Weighted clusters for the SU(4) Heisenberg model on a planar tiling (3³.6; 3.6³), J = (0.6, 1, 0.6)

SU(4) spins, each with four colours, sit on an infinite planar tiling with the polygons (3³.6; 3.6³) around its vertices. Its 2D cell has twelve sites (A1 to A6, B1 to B6), and A3(−1,0) is A3 shifted by (−1,0) cells. Each cell's 24 bonds form three symmetry classes:
class 1, J₁ = 0.6: A1–B1, A1–B2, A2–B2, A2–B6, A3–B3, A3–B4, A4–B1, A4–B6, A5–B4, A5–B5, A6–B3, A6–B5 (making hexagons)
class 2, J₂ = 1: A1–A3(−1,0), A1–A5(−1,1), A2–A3, A2–A6(−1,1), A4–A5, A4–A6(−1,0) (making hexagons)
class 3, J₃ = 0.6: B1–B2, B1–B6, B2–B6, B3–B4, B3–B5, B4–B5 (making triangles)
H = Σ J Pᵢⱼ counts each bond once. Pᵢⱼ swaps two sites' colours. Bound the ground-state energy per site, e.

Bounds are rounded outwards (lower ones down, upper ones up), and a tiny safety margin can shift even round values. Unless stated otherwise, gaps and percentages come from the printed numbers.

Let p₁, p₂, p₃ be the means of ⟨P⟩ over each class. Then e = 0.6 p₁ + 0.5 p₂ + 0.3 p₃. The contents of Young diagrams with at most four rows show p₃ ≥ −1 on a bond, 2p₁ + 2p₂ ≥ −3 on a four-arm star (A1, B1, B2, A3(−1,0), A5(−1,1)) and 2p₁ + 2p₃ ≥ −3 on a four-arm star (B1, A1, A4, B2, B6). Multiplying by 0.2, 0.25 and 0.05 and summing gives e ≥ −1.1000.

Any state bounds e from above. These repeat a unit along the given cell vectors, perhaps with commuting or disjoint gates on top, so that interval arithmetic can evaluate them on the infinite lattice.
optimized unit | repeated by | e ≤
twelve unentangled spins | (1,0) (0,1) | 10⁻⁶
one 8-site, one 7-site and three 3-site clusters | (1,0) (1,−2) | −0.5707
one 8-site, one 7-site and three 3-site clusters joined by eleven 2-site gates | (1,0) (1,−2) | −0.5995

For Anderson's cluster bound, spread one cell's total couplings, 7.2 for p₁, 6 for p₂ and 3.6 for p₃, over the matching terms in a cluster, to make an operator W. Averaged over its symmetry copies, ⟨W⟩ = 12e in the ground state, so e ≥ λ/12 for its lowest eigenvalue λ. The weights can be tuned, and other terms added with weights that cancel over equivalent places, since neither changes that average. These are four of 28 clusters tried with tuned weights, each the best trade-off of bound and simplicity in its size range, except III, picked as a weaker contrast:
I, A1 with its four neighbours and one further site: A1, B1, B2, B6, A3(−1,0), A5(−1,1)
II, A1 with its four neighbours and three further sites: A1, B1, B2, B6, A3(−1,0), A5(−1,1), A2, A4
III, a class-3 bond with two of its four neighbours and four further sites: B1, B2, A2, A4, A3, A5, B3, B5
IV, A1 with its four neighbours and five further sites: A1, B1, B2, B6, A3(−1,0), A5(−1,1), A2, A4, B3(−1,0), B5(−1,1)

The table has certified lower bounds on e, with the number of free weights in brackets. The gap is from a row's best bound to the best trial state's energy, relative to 0.9495, that state's depth below the infinite-temperature energy 0.35.
cluster | sites | bonds by class | equal weights | tuned weights | added pair terms | added three-site terms | gap | seconds
I | 6 | 2+2+3 | −1.0105 | −0.9860 (1) | none free | none free | 41% | 0.3
II | 8 | 6+2+3 | −1.0240 | −0.9280 (3) | −0.9213 (5) | −0.9180 (11) | 34% | 0.9
III | 8 | 4+2+2 | −1.2210 | none free | none free | none free | 65% | 0.1
IV | 10 | 8+2+3 | −1.0423 | −0.9266 (4) | −0.9092 (9) | not run | 33% | 5
On IV, tuned weights close 26% of the gap from −1.0423 and added pair terms 3.9%. The 6 sites of I beat the 8 of III by 0.235.

Number the sites of II from 1 to 8. Each row's terms share its weight evenly.
for | terms | equal weight | mean in a ground state of that W | tuned weight
p₁ | 1–2, 1–3 | 2.4 | −0.060 | 5.16
p₁ | 2–8, 3–7 | 2.4 | −0.986 | 1.48
p₁ | 4–7, 4–8 | 2.4 | −0.696 | 0.56
p₂ | 1–5, 1–6 | 6 | −0.990 | 6
p₃ | 2–3 | 1.2 | −0.216 | 0.59
p₃ | 2–4, 3–4 | 2.4 | −0.794 | 3.01
Equal weights let p₁ be −0.986 on 2–8 but −0.060 on the equivalent 1–2. Tuning gives these two terms the weights 0.74 and 2.6, and both means become −0.433 in a mixture of the tuned W's lowest states. For the Young diagrams [3,2,2,1], [2,2,2,2], [3,3,1,1], [4,2,1,1], [5,1,1,1], W's lowest levels are −11.1355, −11.1328, −10.4236, −10.1889, −9.3380, and no other sector goes below the least of them. With these rounded weights, interval Cholesky factorization proves W ≥ −11.1356, so e ≥ −0.9280.

That optimum still tells apart operators that the lattice makes equivalent. Added terms equalize the sets (a) and (b) in turn.
set | added terms | mean just before its turn | weight
(a) | P on 1–7, 1–8 | 0.451 | −0.19
(a) | P on 7–8 | 0.804 | 0.19
(b) | P on 1–4 | 0.227 | 0.38
(b) | P on 2–7, 3–8 | 0.112 | −0.38
The six earlier weights are now 4.62, 2.01, 0.57, 6, 1.36, 2.24. With this rounding, W ≥ −11.0584, so e ≥ −0.9216, a gain of 0.0064. With unrounded weights, the two steps bring 71% and 29% of the gain. The table's −0.9213 comes from a separate certificate, with the weights tuned to seven decimals.

The best lower bound is the table's entry for IV with added pair terms, whose certificate isn't printed. So −0.9092 ≤ e ≤ −0.5995, which is 0.5995 to 0.9092 below the unentangled state's 0.
uncertified mean | optimum of cluster IV | best trial state | difference × coefficient in e
p₁ | −0.4087 | −0.0758 | 0.1997
p₂ | −0.8474 | −0.6533 | 0.0971
p₃ | −0.8008 | −0.7579 | 0.0129
The last column adds up to 0.3097, which is cluster IV's gap.

Retuning cluster II, without added terms, at other values of J₁ gives these bounds, beside its uncertified means:
J₁ | e ≥ | p₁ | p₂ | p₃
0 | −0.8001 | 0.20 | −1.00 | −1.00
0.2 | −0.8024 | −0.14 | −0.96 | −0.97
0.4 | −0.8511 | −0.33 | −0.90 | −0.90
0.8 | −1.0228 | −0.51 | −0.82 | −0.69
1 | −1.1313 | −0.57 | −0.78 | −0.57
1.4 | −1.3792 | −0.69 | −0.63 | −0.33
Used as a trial state at another J₁, the original ground state has energy e + (p₁)(J₁ − 0.6), which can't be below that row's bound. Since e ≤ −0.5995, J₁ = 1.4 gives p₁ ≥ (−1.3792 + 0.5995)/0.8 ≥ −0.975 and J₁ = 0 gives p₁ ≤ (−0.8001 + 0.5995)/(−0.6) ≤ 0.335.